The Hartree–Fock weight in PCl⁺, from energy moments

PCl⁺ has a bond of 1.92 Å, with z pointing from P to Cl. Ĥ is the Coulomb Hamiltonian of 11 electrons (20 more are frozen) in 8 orbitals: 7σ² 8σ² 9σ² 3π⁴ 4π¹ of Hartree–Fock (ROHF) in cc-pVTZ, and the 2 virtual combinations closest to the STO-3G space. Its rounded integrals define a finite-basis problem, not the continuum one. Energies are in mEh, with totals counted from E(ROHF) = −799.932 Eh. The spin-averaged Fock levels are 7σ −1429 (82% on Cl), 8σ −1034 (61% on P), 9σ −787 (56% on P), 3π −782/−773, 4π −433/−234 and 10σ 17 (65% on P). Percentages are uncertified weights of orbitals on atoms and, below, of vectors in excitations i → a of the ROHF determinant (only the largest are listed).

ψ is the lowest of 252 ²B₁ states (in C₂v), with energy E₀. Bound w = |⟨Φ|ψ⟩|², for the ROHF determinant Φ, from its Lanczos coefficients a_k (diagonal) and b_k, which encode its energy moments, and a sharp floor under the second level. Bounds are rounded outwards. Widths are taken from the printed bounds; other table entries, intermediate steps and diagnostics use unrounded values.

As exceptions, (V/D)², the share of the variance and the share of the slack come from the printed numbers.

The second ²B₁ level (90% 3π → 4π), rounded down, is β = 166. A verified Cholesky factorization of Ĥ − β plus a rank-one term proves that only ψ lies below it (this step needs the whole matrix, and is not timed below). So w is Φ's whole weight below 166. These are the heaviest excitations in ψ, each with the norm V and mean energy D of its part of ĤΦ, and the first-order weight (V/D)² (all uncertified):
excitation | coupling V | energy D | (V/D)² | weight in ψ
9σ 3π → 4π 10σ | 106 | 942 | 0.013 | 0.012
3π → 4π | 9 | 274 | 0.0011 | 0.0084
3π² → 4π² | 72 | 922 | 0.0061 | 0.0080
8σ 9σ → 4π² | 51 | 904 | 0.0032 | 0.0047
9σ² → 10σ² | 83 | 1023 | 0.0066 | 0.0043

Their V² make up 55% of the variance, b₁² = 218.33². With a₁ = 0, Cantelli's inequality gives w ≥ 166²/(166² + 218.33²) ≈ 0.366. Next, a₂ = 1300.39, so the Ritz values are 650.195 ∓ √(650.195² + 218.33²) = −35.68 and 1336.07. As E₀ is below the first, averaging (Ĥ − 1336.07)² in Φ gives w ≤ (218.33² + 1336.07²)/1371.75² ≈ 0.974 (Gauss). For the other side, the pivots of the Lanczos matrix minus β start from d₁ = −166, with d₂ = 1300.39 − 166 + 218.33²/166 = 1421.5. Closing the chain with a* = β + b₂²/d₂ = 166 + 629.79²/1421.5 = 445.0 makes β an eigenvalue, with the levels −77.1, 166 and 1656.5 (Gauss–Radau) and the lowest eigenvector (1, −0.3533, 0.4262). No spectrum with these moments has less weight below β (Chebyshev–Markov–Stieltjes), so w ≥ 1/(1 + 0.3533² + 0.4262²) ≈ 0.765.

Repeating this for 10 steps (0.4 ms to find a_k and b_k), the lowest levels also enclose E₀ (Lehmann, Ritz). The last column uses the uncertified w = 0.94743:
k | a_k | b_k | d_k | a* | E₀ ≥ | E₀ ≤ | w ≥ | w ≤ | width/(1 − w)
1 | 0 | 218 | −166 | −121 | −287.2 | 0 | 0.366 | 1 | 12
2 | 1300 | 630 | 1422 | 445 | −77.2 | −35.6 | 0.765 | 0.974 | 4.0
3 | 2111 | 1043 | 1666 | 820 | −52.0 | −41.1 | 0.891 | 0.963 | 1.4
4 | 2729 | 1415 | 1909 | 1215 | −46.5 | −42.6 | 0.928 | 0.959 | 0.59
5 | 2819 | 1531 | 1605 | 1626 | −45.1 | −43.3 | 0.939 | 0.955 | 0.30
6 | 3234 | 1658 | 1608 | 1875 | −44.59 | −43.71 | 0.9434 | 0.9526 | 0.18
7 | 2910 | 1028 | 1035 | 1187 | −44.39 | −44.03 | 0.9454 | 0.9499 | 0.086
8 | 2046 | 931 | 859 | 1175 | −44.32 | −44.17 | 0.9463 | 0.9484 | 0.040
9 | 2711 | 1422 | 1536 | 1483 | −44.281 | −44.217 | 0.9467 | 0.9479 | 0.023
10 | 3102 | 1222 | 1619 | 1088 | −44.260 | −44.234 | 0.94713 | 0.94760 | 0.0089

At k = 3, 78% of the slack is in the lower bound, whose spectrum puts 0.083 at 166. The true second level has 0.0015, and the heaviest excited levels have 0.0044 at 199 (90% 3π → 4π), 0.0076 at 231 (82% 3π → 4π) and 0.0063 at 1033 (46% 9σ² → 10σ²), uncertified. Lowering β to 61 or −2 would leave w ≥ 0.746 or 0.328. Knowing E₀ = −44.24 would give Eckart's w ≥ 166/210.24 ≈ 0.789, and Gordon's w ≤ 1/(1 + (44.24/218.33)²) ≈ 0.961, and then [0.922, 0.954] at k = 2, [0.9411, 0.9511] at k = 3 and [0.9450, 0.9492] at k = 4.

Varying P–Cl, with new orbitals each time:
P–Cl | b₁ | a₂ | b₂ | β | w ≥ (Cantelli) | w at k = 2 | w later | heaviest excitation
1.70 Å | 218 | 1500 | 690 | 240 | 0.548 | [0.858, 0.981] | [0.9610, 0.9645] at k = 6 | 0.77% 3π² → 4π²
1.92 Å | 218 | 1300 | 630 | 166 | 0.366 | [0.765, 0.974] | [0.9454, 0.9499] at k = 7 | 1.2% 9σ 3π → 4π 10σ
2.20 Å | 214 | 1078 | 567 | 87 | 0.141 | [0.556, 0.965] | [0.9108, 0.9139] at k = 10 | 2.4% 9σ 3π → 4π 10σ
2.60 Å | 205 | 832 | 490 | 0 | none | [0.119, 0.949] | [0.8104, 0.8136] at k = 16 | 6.2% 3π → 4π
3.10 Å | 203 | 670 | 502 | −69 | none | [0, 0.928] | [0.673, 0.684] at k = 20 | 13% 9σ² → 10σ²

So w falls at each step from 1.70 Å to 3.10 Å.